The first electron miniband of a GaAs/AlGaAs superlattice with ten layers in 21.6 nm

At zero in-plane momentum, an electron's envelope u(z) has H = −(d/dz) p (d/dz) + V, with p = (38.1/m) meV nm² for a relative mass m. These model layers repeat without end:

layer | material | d (nm) | V (meV) | m
1 | Al0.4Ga0.6As | 2.5 | 330 | 0.1
2 | GaAs | 3 | 0 | 0.067
3 | Al0.4Ga0.6As | 0.8 | 330 | 0.1
4 | GaAs | 3 | 0 | 0.067
5 | Al0.4Ga0.6As | 0.8 | 330 | 0.1
6 | GaAs | 3 | 0 | 0.067
7 | Al0.4Ga0.6As | 2 | 330 | 0.1
8 | GaAs | 3 | 0 | 0.067
9 | Al0.4Ga0.6As | 1 | 330 | 0.1
10 | GaAs | 2.5 | 0 | 0.067

Enclose miniband 1 for all Bloch vectors, in meV.

All bounds are rounded outwards (lower ones down, upper ones up). Widths, gaps and percentages come from the printed bounds.

A free (Neumann) cut lets u jump, so it can only lower the levels. A hard (Dirichlet) one forces u = 0, and can only raise them. Neither leaves any dependence on the Bloch vector. Cutting all ten interfaces leaves boxes with levels V + p(jπ/d)², from j = 0 if free and j = 1 if hard. Here p ≈ 381, 568.7, 381, 568.7, 381, 568.7, 381, 568.7, 381, 568.7 and pπ²/d² ≈ 602, 624, 5875, 624, 5875, 624, 940, 624, 3760, 898. Rounded outwards, the free levels start 0, 0 and the hard ones 624, 624.

Cutting through the middles of layers 1, 3, 5, 7 and 9 leaves five wells.

between layers | lowest free levels ≥ | lowest hard levels ≤
1 and 3 | 89.1 | 240.4, 986.4
3 and 5 | 62.8, 516.9 | 330.6
5 and 7 | 84.5 | 255.4
7 and 9 | 89.7 | 242.6
9 and 1 | 110.4 | 284.2

Sorted, these put miniband 1 in [62.8, 240.4] and miniband 2 above 84.5, which doesn't separate them.

Each level is certified by a count. A layer's solution with end values u and w gives ⟨H − E⟩ = a(u² + w²) − 2buw, where q = √(|E − V|/p), a = pq cot qd and b = pq/sin qd (hyperbolic if E < V). Adding these forms gives an exact Schur complement, a cyclic matrix in which neighbouring interfaces couple by −b (the last by +b if u is antiperiodic). So the levels below E number Σ ⌊qd/π⌋, over layers with E > V, plus that matrix's negative pivots (Wittrick–Williams).

By Floquet theory the bottom of miniband 1 is the first periodic level. At E = 81, with p and q unrounded in the later columns:

layer | E − V | q | qd | a | b
1 | −249 | 0.8084 | 2.021 | 319.019 | 83.091
2 | 81 | 0.3774 | 1.132 | 100.660 | 237.052
3 | −249 | 0.8084 | 0.647 | 540.869 | 444.602
4 | 81 | 0.3774 | 1.132 | 100.660 | 237.052
5 | −249 | 0.8084 | 0.647 | 540.869 | 444.602
6 | 81 | 0.3774 | 1.132 | 100.660 | 237.052
7 | −249 | 0.8084 | 1.617 | 333.283 | 127.312
8 | 81 | 0.3774 | 1.132 | 100.660 | 237.052
9 | −249 | 0.8084 | 0.808 | 460.595 | 342.460
10 | 81 | 0.3774 | 0.944 | 155.584 | 265.080

From the interface before layer 1, the diagonal is 474.603, 419.679, 641.529, 641.529, 641.529, 641.529, 433.943, 433.943, 561.255, 616.179 and the corner entry −265.080. These rounded entries have pivots 475, 405, 503, 248, 415, 166, 94.6, 263, 347, 5.3, of the same signs as the exact ones, so the count is 0 + 0 = 0 and the bottom is above 81.

The top of miniband 1 is the first antiperiodic level. At E = 82.8:

layer | E − V | q | qd | a | b
1 | −247.2 | 0.8055 | 2.014 | 318.029 | 83.420
2 | 82.8 | 0.3816 | 1.145 | 98.479 | 238.292
3 | −247.2 | 0.8055 | 0.644 | 540.414 | 444.820
4 | 82.8 | 0.3816 | 1.145 | 98.479 | 238.292
5 | −247.2 | 0.8055 | 0.644 | 540.414 | 444.820
6 | 82.8 | 0.3816 | 1.145 | 98.479 | 238.292
7 | −247.2 | 0.8055 | 1.611 | 332.385 | 127.658
8 | 82.8 | 0.3816 | 1.145 | 98.479 | 238.292
9 | −247.2 | 0.8055 | 0.805 | 460.043 | 342.719
10 | 82.8 | 0.3816 | 0.954 | 153.877 | 266.013

From the interface before layer 1, the diagonal is 471.906, 416.508, 638.893, 638.893, 638.893, 638.893, 430.864, 430.864, 558.522, 613.920 and the corner entry 266.013. These rounded entries have pivots 472, 402, 498, 241, 403, 149, 48.5, 95.0, −39.1, 349, of the same signs as the exact ones, so the count is 0 + 1 = 1 and the top is below 82.8.

Bisecting on the same count gives the levels for each choice of cut:

cut at | bottom ≥ | top ≤ | excess over the last row's width | time
every interface | 0 | 624 | 3.7×10⁴% | –
every barrier | 62.8 | 240.4 | 1.0×10⁴% | 0.4 s
middle of layer 1 only | 79.83 | 84.28 | 162% | 0.1 s on average
middle of layer 2 only | 71.5 | 94.9 | 1276% | –
middle of layer 3 only | 75.0 | 102.3 | 1506% | –
middle of layer 4 only | 80.7 | 106.5 | 1418% | –
middle of layer 5 only | 75.7 | 106.3 | 1700% | –
middle of layer 6 only | 71.9 | 97.9 | 1429% | –
middle of layer 7 only | 79.06 | 86.20 | 320% | –
middle of layer 8 only | 80.95 | 83.35 | 41% | –
middle of layer 9 only | 80.70 | 82.86 | 27% | –
middle of layer 10 only | 80.84 | 82.74 | 12% | –
no cut | 81.04 | 82.74 | – | 0.1 s

The free cut in layer 3 loses about 6.0 at the bottom. Adding γu² just after it and subtracting γu² just before it changes nothing in the uncut crystal, but makes the bound 78.62 at γ = 26, 81.04 at γ = 51 and 65.77 at γ = 100 meV nm. These γ are chosen from the uncut crystal's edge state, as about half, once and twice its p(du/dz)/u ≈ 51.3 there.

With no cut, the bottom is also at most 81.05 and the top at least 82.73, so the width lies in [1.68, 1.70]. Miniband 2 starts in [107.08, 107.09], so the gap above lies in [24.34, 24.36].